Consistent marginals for the spin-½ Ising–Heisenberg comb with a field along z

Each cell n ∈ ℤ has spins aₙ and bₙ of length ½ (ħ = 1), and

H = Σₙ [aᶻₙaᶻₙ₊₁ + 0.5 aₙ·bₙ − 0.25 (aᶻₙ + bᶻₙ)].

Bound the ground-state energy per cell, e, by requiring a cluster's density matrix to look translation invariant.

Gaps and percentages come from the printed, rounded numbers, unless stated otherwise.

On the consecutive sites a₁, b₁, a₂, b₂, a₃ (written a₁…a₃), sharing each term equally among its copies gives

K = (1/2) (aᶻ₁aᶻ₂ + aᶻ₂aᶻ₃) + (1/4) (a₁·b₁ + a₂·b₂) − (1/12) (aᶻ₁ + aᶻ₂ + aᶻ₃) − (1/8) (bᶻ₁ + bᶻ₂),

whose translates add up to H. The lowest sectors of K begin at −0.421 for total Sᶻ = −½ (10 states), −0.5135 for ½ (10) and −0.444 for 3/2 (5). So e ≥ −0.5135 (bounds are verified and rounded outwards). Averaged over translations, the true state has the same reduced density matrix (marginal) on a₁b₁a₂ and a₂b₂a₃, and minimizing ⟨K⟩ under that condition raises the bound to −11/24. To see what matters, each row below requires one more operator to have the same mean on all its copies in the cluster. Each was picked for its gain and simplicity, from up to 13 tried at that step.

operator | copies' means in the previous optimal density matrix | e ≥ | part of the full gain so far | lost if only this row is dropped (from unrounded values)
aᶻₙ | 0.25, −0.40, 0.50 | −0.4666 | 85% | 77%
aᶻₙaᶻₙ₊₁ | −0.144, −0.197 | −0.4602 | 97% | 5%
aₙ·bₙ | −0.611, −0.571 | −0.4584 | 99.9% | 3%

The multipliers of these conditions add terms that cancel between translates. Rounded, they give the certificate

K′ = 0.68 aᶻ₁aᶻ₂ + 0.32 aᶻ₂aᶻ₃ + 0.18 a₁·b₁ + 0.32 a₂·b₂ − 0.12 aᶻ₁ − 0.13 aᶻ₂ − 0.125 bᶻ₁ − 0.125 bᶻ₂.

The lowest sectors of K′ begin at −0.46171 for total Sᶻ = −½, −0.455 for ½ and −0.452 for 3/2. So e ≥ −0.4618. The last row's −0.4584 uses the multipliers before rounding, and the full −11/24 uses all the conditions, in separate certificates.

On a₁…a₄, equal shares give −0.4990, and equal marginals on a₁…a₃ and a₂…a₄ give −0.4517.

operator | copies' means in the previous optimal density matrix | e ≥ | part of the full gain so far | lost if only this row is dropped (from unrounded values)
aᶻₙ | −0.28, 0.34, −0.42, 0.50 | −0.4607 | 81% | 82%
aᶻₙaᶻₙ₊₁ | −0.136, −0.163, −0.204 | −0.4550 | 93% | 7%
aˣₙbˣₙ + aʸₙbʸₙ | −0.367, −0.303, −0.333 | −0.4517 | 100% | 7%

Rounded, the multipliers of these conditions give

K″ = 0.35 aᶻ₁aᶻ₂ + 0.5 aᶻ₂aᶻ₃ + 0.15 aᶻ₃aᶻ₄ + 0.17 a₁·b₁ + 0.16 a₂·b₂ + 0.17 a₃·b₃ − 0.08 aᶻ₁ − 0.09 aᶻ₂ − 0.08 aᶻ₃ − 0.08 bᶻ₁ − 0.09 bᶻ₂ − 0.08 bᶻ₃ − 0.09 (aˣ₁bˣ₁ + aʸ₁bʸ₁) + 0.08 (aˣ₂bˣ₂ + aʸ₂bʸ₂) + 0.01 (aˣ₃bˣ₃ + aʸ₃bʸ₃).

The lowest sectors of K″ begin at −0.4517 for total Sᶻ = −½, −0.4517 for ½ and −0.417 for 3/2. So e ≥ −0.4517.

Matrix-product states of bond dimension χ give e ≤ −0.4424 (χ = 2), −0.4432 (χ = 4) and −0.4433 (χ = 8 to 32). The best product state found has −0.3813, so the correlation energy is about 0.0620. The table's three lower bounds impose no condition, equal means for the terms of H, and equal marginals. The gap from the third to −0.4433 is given relative to the correlation energy.

best cluster tried of each length | states | no condition | terms of H | marginals | gap | time
a₁b₁a₂ | 8 | −0.588 | −0.479 | −0.479 | 58% | 0.4 s
a₁…b₂ | 16 | −0.479 | −0.479 | −0.479 | 58% | 0.04 s
a₁…a₃ | 32 | −0.5135 | −11/24 | −11/24 | 24% | 0.06 s
a₁…b₃ | 64 | −0.465 | −11/24 | −11/24 | 24% | 0.09 s
a₁…a₄ | 128 | −0.4990 | −0.4517 | −0.4517 | 14% | 0.1 s
a₁…b₄ | 256 | −0.459 | −0.4517 | −0.4517 | 14% | 0.3 s
a₁…a₅ | 512 | −0.485 | −0.4487 | −0.4487 | 8.7% | 2 s

Hence −0.4487 ≤ e ≤ −0.4433. The lower bound comes from the marginals on a₁…a₅, by a separate certificate that is not printed. On a₁…a₅, operators outside H add nothing to the digits of −0.4487.

uncertified mean | optimum on 5 spins | on 9 | trial state
aᶻₙaᶻₙ₊₁ | −0.167 | −0.162 | −0.159
aₙ·bₙ | −0.583 | −0.574 | −0.568
aᶻₙ | 0.000 | 0.000 | 0.000
bᶻₙ | 0.000 | 0.000 | 0.000

The optimum has entropy 1.00 bits on a₁…a₃ but 1.19 on a₁b₁a₂, a drop that no translation-invariant state can have. On a₁…a₅ the drop is 0.25 bits.

With coefficient g on O = aᶻₙ + bᶻₙ, equal marginals within a₁…b₄ and freshly optimized trial states with χ ≤ 16 give:

g | e ≥ | e ≤ | product state | gap | ⟨O⟩ at the optimum | in the trial state
−0.125 | −0.4517 | −0.4433 | −0.3750 | 12% | 0.000 | 0.000
−0.25 | −0.4517 | −0.4433 | −0.3813 | 14% | 0.000 | 0.000
−0.375 | −0.467009 | −0.467008 | −0.437500 | 0.0034% | 0.500 | 0.500
−0.5 | −0.529509 | −0.529508 | −0.500000 | 0.0034% | 0.500 | 0.500
−0.75 | −0.654509 | −0.654508 | −0.625000 | 0.0034% | 0.500 | 0.500